A strict-correlation bound on the ground state of four electrons hopping on 12 sites in a row

A finite lattice model has four spin-polarized electrons, at most one per site. The sites are at A 0, B 1, C 2, D 3, E 4, F 5, G 6, H 7, J 8, K 9, L 10, M 11. The softened Coulomb pair energy 120/√(r² + 1) is rounded to w = 85, 54, 38, 29, 24, 20, 17, 15, 13, 12, 11 at distances r = 1, 2, 3, 4, 5, 6, 7, 8, 9, 10, 11. A trap 17r² around F gives the rounded site energies v = A 425, B 272, C 153, D 68, E 17, F 0, G 17, H 68, J 153, K 272, L 425, M 612. With n_i counting the particles on site i, the Hamiltonian is Ĥ = T + Σ v_i n_i + W, where W is the total repulsion and T hops with amplitude −t = −8 along the bonds AB, BC, CD, DE, EF, FG, GH, HJ, JK, KL, LM. E₀ is its lowest eigenvalue.

Bounds are rounded outwards (lower ones down, upper ones up). Gaps come from the printed numbers.

The pair energies are
   B  C  D  E  F  G  H  J  K  L  M
A 85 54 38 29 24 20 17 15 13 12 11
B    85 54 38 29 24 20 17 15 13 12
C       85 54 38 29 24 20 17 15 13
D          85 54 38 29 24 20 17 15
E             85 54 38 29 24 20 17
F                85 54 38 29 24 20
G                   85 54 38 29 24
H                      85 54 38 29
J                         85 54 38
K                            85 54
L                               85

Upper bounds. Without hopping, a best configuration (list of occupied sites) is DEFH, with repulsion 85 + 54 + 29 + 85 + 38 + 54 = 345 and site energy 153, so E₀ ≤ 498. A trial vector from diagonalizing 495 states gives E₀ ≤ 482.221, with ⟨n⟩ = A 1×10⁻⁷, B 0.0001, C 0.04, D 0.92, E 0.73, F 0.63, G 0.73, H 0.92, J 0.04, K 0.0001, L 1×10⁻⁷, M ≈0 (rounding makes them total 4.01). Gaps are relative to the 15.779 that hopping gains.

Lower bounds. For any potential u, Ĥ = (T + Σ (v_i + u_i) n_i) + (W − Σ u_i n_i). The first part describes free fermions, and is at least the sum of its lowest filled levels, which are rounded down here. The second is classical, and is at least its minimum over the 495 configurations.
1. Take u = 0. The filled levels sum to −5.830 + 15.763 + 21.547 + 68.483 = 99.963. The classical minimum is 139, at ADHM (tied with AEJM). So E₀ ≥ 238.963 (gap 1542%).
2. Take u = −v, which leaves bare hopping. The filled levels sum to −15.536 − 14.168 − 11.977 − 9.090 = −50.771. The classical minimum is 345 + 153 = 498, at DEFH (tied with DFGH). So E₀ ≥ 447.229 (gap 222%).
3. Take the mean field of the trial occupations, Σ_{j≠i} w_ij ⟨n_j⟩, rounded and shifted: u = (19, 51, 101, 70, 124, 142, 124, 70, 101, 51, 19, 0). The filled levels sum to 126.702 + 131.047 + 139.009 + 147.399 = 544.157. The classical minimum is 240 − 450 = −210, at CEGJ. So E₀ ≥ 334.157 (gap 938%).
4. Maximize over u, which is Kohn–Sham theory with the strictly correlated functional, and round: u = (16, 34, 64, 117, 170, 186, 170, 117, 64, 34, 16, 0). The filled levels sum to 172.149 + 176.988 + 184.048 + 192.977 = 726.162. The classical minimum is 297 − 542 = −245, at AEFG (tied with BEFG, CEFG, DEFH, DEGH, DFGH, EFGJ, EFGK and EFGL). So E₀ ≥ 481.162 (gap 6.7%).

Before u is rounded, mixtures of the free ground states and of the classical minima share one density, A ≈0, B 0.0002, C 0.05, D 0.89, E 0.73, F 0.64, G 0.73, H 0.89, J 0.05, K 0.0002, L ≈0, M ≈0 (uncertified; rounding makes them total 3.98). The determinant of the filled levels is itself a trial state, with energy at most 482.7. The gap of 1.059 has two sources: the trial vector lies 0.267 above step 4's sum of levels and 0.792 above its classical minimum. Eight of the vector's likeliest configurations are
configuration | repulsion W | Σu | W − Σu above its minimum | probability
DEGH | 85 + 38 + 29 + 54 + 38 + 85 = 329 | 574 | 0 | 0.341
DEFH | 85 + 54 + 29 + 85 + 38 + 54 = 345 | 590 | 0 | 0.249
DFGH | 54 + 38 + 29 + 85 + 54 + 85 = 345 | 590 | 0 | 0.249
DEFG | 85 + 54 + 38 + 85 + 54 + 85 = 401 | 643 | 3 | 0.045
EFGH | 85 + 54 + 38 + 85 + 54 + 85 = 401 | 643 | 3 | 0.045
CEFH | 54 + 38 + 24 + 85 + 38 + 54 = 293 | 537 | 1 | 0.013
DFGJ | 54 + 38 + 24 + 85 + 38 + 54 = 293 | 537 | 1 | 0.013
CEGH | 54 + 29 + 24 + 54 + 38 + 85 = 284 | 521 | 8 | 0.013

Changing the hopping, with u optimized anew and each gap relative to that hopping's gain:
t | E₀ ≥, with u = 0 | E₀ ≥, best u | E₀ ≤ | gap
2 | 240.8 | 495.042 | 495.119 | 2.7%
5 | 240.2 | 488.662 | 489.116 | 5.1%
8 | 238.9 | 481.162 | 482.221 | 6.7%
15 | 233.6 | 460.57 | 463.31 | 7.9%
50 | 152.4 | 320.77 | 330.89 | 6.1%
200 | −574.5 | −483.71 | −465.73 | 1.9%